Ground-state bootstrap of two coupled Kerr oscillators and one linear mode with three-photon driving

Bosonic modes a, b and c have, with no cut-off on the number of quanta,
  H = a†²a² + 2a†a + 0.5(a†³ + a³) + b†²b² + 2b†b + 0.5(b†³ + b³) + c†c + (a†b + b†a) + (b†c + c†b) + (a†c + c†a).
Bound its lowest eigenvalue E₀ on both sides.

Bounds, including derived ones, are rounded outwards (lower ones down, upper ones up). Widths and growth factors come from the printed numbers, and keep two significant digits.

H conserves a†a + b†b + c†c modulo 3. Means are taken in a ground state, averaged over all phase rotations that fix H, (a, b) → (b, a) and complex conjugation, so they are real. The equations of motion are
  [a, H] = 2a†a² + 1.5a†² + 2a + b + c
  [b, H] = 2b†b² + 1.5b†² + a + 2b + c
  [c, H] = a + b + c
Stationarity, ⟨[O, H]⟩ = 0, gives
  O = a³: 6⟨a†a⁴⟩ + 4.5⟨a†²a²⟩ + 12⟨a³⟩ + 3⟨a²b⟩ + 3⟨a²c⟩ + 9⟨a†a⟩ + 3 = 0
  O = b³: 6⟨b†b⁴⟩ + 4.5⟨b†²b²⟩ + 3⟨ab²⟩ + 12⟨b³⟩ + 3⟨b²c⟩ + 9⟨b†b⟩ + 3 = 0
  O = c†b: 2⟨b†c†b²⟩ + 1.5⟨b²c⟩ − ⟨b†a⟩ + ⟨c†a⟩ − ⟨b†b⟩ + ⟨c†b⟩ + ⟨c†c⟩ = 0
  O = c†a: 2⟨a†c†a²⟩ + 1.5⟨a²c⟩ − ⟨a†a⟩ − ⟨b†a⟩ + ⟨c†a⟩ + ⟨c†b⟩ + ⟨c†c⟩ = 0
No operator lowers the ground energy, so ⟨O†[H, O]⟩ ≥ 0:
  O = a: −2⟨a†²a²⟩ − 1.5⟨a³⟩ − 2⟨a†a⟩ − ⟨b†a⟩ − ⟨c†a⟩ ≥ 0
  O = a†: 2⟨a†²a²⟩ + 1.5⟨a³⟩ + 6⟨a†a⟩ + ⟨b†a⟩ + ⟨c†a⟩ + 2 ≥ 0
  O = c: −⟨c†a⟩ − ⟨c†b⟩ − ⟨c†c⟩ ≥ 0
  O = c†: ⟨c†a⟩ + ⟨c†b⟩ + ⟨c†c⟩ + 1 ≥ 0
  O = a†a: −4.5⟨a³⟩ − ⟨b†a⟩ − ⟨c†a⟩ ≥ 0
  O = a†b: 2⟨a†²b†a²b⟩ − 2⟨a†b†²ab²⟩ + 1.5⟨b†a³b⟩ − 1.5⟨a†ab³⟩ − ⟨a†b†a²⟩ + 4⟨a†b†ab⟩ − ⟨a†c†ab⟩ + ⟨b†²ab⟩ + ⟨b†c†ab⟩ − 2⟨b†²b²⟩ − 1.5⟨b³⟩ − ⟨b†a⟩ − ⟨c†b⟩ ≥ 0

By themselves, squares O†O with O above weight 2 add nothing, since their leading terms can't cancel. They count in the rows that impose both ⟨O†O⟩ ≥ 0 and ⟨O†[H, O]⟩ ≥ 0. The weights are 1 for a and b and 2 for c. The table has the least and greatest ⟨H⟩ that the constraints allow, for all O up to a weight, from exactly checked semidefinite duals. The width between them is relative to 0.287, the best upper bound's gain over the best coherent state, whose energy is about 0.

constraints | free moments | lower | upper | width | seconds
squares only | 12 | −0.304 | none | — | 0.05
both, weight 2 | 18 | −0.304 | −0.183 | 0.42 | 0.08
both, weight 3 | 59 | −0.2951 | −0.212 | 0.29 | 1
both, weight 4 | 139 | −0.286701 | −0.2849 | 0.0063 | 3
both, weight 5 | 282 | −0.2866445 | −0.286625 | 6.8×10⁻⁵ | 48

A trial state with 18 oscillator states a mode gives E₀ ≤ −0.2866434. With constraints left out at weight 4, each bound's distance from the opposite end of the best interval, [−0.2866445, −0.2866434], grows by the factor in brackets:

restriction | lower | upper
O above weight 2 only annihilates | −0.303 (×280) | −0.195 (×53)
O above weight 2 has at most one creation operator | −0.2880 (×24) | −0.265 (×12)
no O above weight 2 mixes modes | −0.2919 (×91) | −0.248 (×22)
⟨O†[H, O]⟩ ≥ 0 only to weight 3, stationarity kept | −0.28687 (×3.9) | −0.2803 (×3.6)
⟨O†O⟩ only to weight 3 | −0.2879 (×22) | −0.274 (×7.2)

With ⟨H⟩ at most the trial state's energy, the constraints bound other means, beside uncertified values.

mean of | certified at weight 4 | an optimum with squares only
a†a | [0.04799, 0.04810] | 0.050
c†c | [0.00510, 0.00548] | 0.014
a†²a² | [0.09489, 0.09496] | 0.11
a†b + b†a | [−0.02372, −0.02340] | −0.025
a†b†ab | [0.00567, 0.00580] | 0.16

The vacuum gives E₀ ≤ 0. On the Fock states |0, 0, 0⟩, |0, 2, 1⟩, |0, 3, 0⟩, |2, 0, 1⟩, |3, 0, 0⟩,
  H = [0, 0, 0.5√6, 0, 0.5√6; 0, 7, √3, 0, 0; 0.5√6, √3, 12, 0, 0; 0, 0, 0, 7, √3; 0.5√6, 0, 0, √3, 12],
and the vector (1, 0.02, −0.1, 0.02, −0.1) gives E₀ ≤ −0.252. The ratio ⟨a†²a²⟩/⟨a†a⟩² is in [41.01, 41.24], so the quanta are bunched. The covariance of a†a and b†b is positive, in [0.00335, 0.00350].